A particle in a convex hexagon

The vertices are A(0, 0), B(4, 0), C(4, 3), D(2, 4), E(1, 4) and F(0, 2). Bound the lowest eigenvalue λ of the continuum −∇² with hard walls.

Bounds are rounded outwards (lower ones down, upper ones up), and mean energies are rounded up. Gaps and errors come from the printed bounds.

Each side has a linear function d that vanishes on it, and a point's distance from it is d/|∇d|.

side | function | length | value at (2, 2) | length/distance
AB | d₁ = y | 4 | 2 | 2
BC | d₂ = 4 − x | 3 | 2 | 3/2
CD | d₃ = 10 − x − 2y | √5 | 4 | 5/4
DE | d₄ = 4 − y | 1 | 2 | 1/2
EF | d₅ = 2x + 2 − y | √5 | 4 | 5/4
FA | d₆ = x | 2 | 2 | 1

The area is S = 14, the perimeter P = 14.472, and the last column adds up to Q = 7.5000. As 5d₁ + 2d₃ + d₅ = 22, the inradius is R ≤ 22/(5 + 2√5 + √5) ≤ 1.880. With j = 2.4048255… the first zero of J₀, the classical inequalities for convex regions give:

name | inequality | bound
Hersch | λ ≥ (π/2R)² | 0.6981
Makai | λ ≥ (πP/4S)² | 0.6591
Faber–Krahn | λ ≥ πj²/S | 1.297
Pólya–Szegő | λ ≤ j²Q/2S | 1.550
Pólya | λ ≤ (πP/2S)² | 2.637

Next, |∇ψ|² = (∂yψ)² + (∂xψ)². The longest chords in these directions are 4×(0, 1) (between E and (1, 0)) and 4×(1, 0) (between F and (4, 2)). On a chord t×v, the squared derivative along v costs at least π²/t², so λ ≥ π²(1/16 + 1/16) ≥ 1.233.

Barta's bound is the infimum of −∇²φ/φ for a positive φ. With φ = d₁ d₂^0.9 d₃^0.3 d₄^0.7 d₅^0.4 d₆^0.6 that ratio is

0.09/d₂² + 1.05/d₃² + 0.21/d₄² + 1.2/d₅² + 0.24/d₆² + 1.2/(d₁d₃) + 1.4/(d₁d₄) + 0.8/(d₁d₅) − 0.54/(d₂d₃) + 1.44/(d₂d₅) + 1.08/(d₂d₆) − 0.84/(d₃d₄) + 0.36/(d₃d₆) − 0.56/(d₄d₅) − 0.96/(d₅d₆).

Exact Bernstein coefficients on 9 triangles show it to be at least 1. At (2.1, 2.1), where d = (2.1, 1.9, 3.7, 1.9, 4.1, 2.1), it is 1.006. This bound is below Faber–Krahn's.

Crouzeix–Raviart elements prove λ₂ ≥ 3.35, so Temple's bound is mean − variance/(3.35 − mean). The trial states are d₁d₂d₃d₄d₅d₆ times a polynomial. The mean energy and variance below belong to the polynomial that is best for Temple, and Rayleigh's upper bound has its own.

degree | terms | mean | variance | Temple | Rayleigh | gap/Rayleigh | time
0 | 1 | 1.855 | 2.207 | 0.378 | 1.855 | 80% | 9 ms
1 | 3 | 1.559 | 0.6681 | 1.185 | 1.490 | 20% | 10 ms
2 | 6 | 1.714 | 0.802 | 1.223 | 1.430 | 14% | 10 ms
4 | 15 | 1.8182 | 0.803 | 1.293 | 1.395 | 7.3% | 10 ms
6 | 28 | 1.802 | 0.740 | 1.323 | 1.386 | 4.5% | 20 ms
8 | 45 | 1.7911 | 0.710 | 1.335 | 1.3831 | 3.5% | 50 ms

Lehmann–Goerisch with 646 quintic finite-element functions gives 1.381072 ≤ λ ≤ 1.381074. Measured from the latter, Temple's error at degree 8 is about 23 times Rayleigh's. At F, with 153.4°, ψ grows as r^1.17, but these polynomials as r².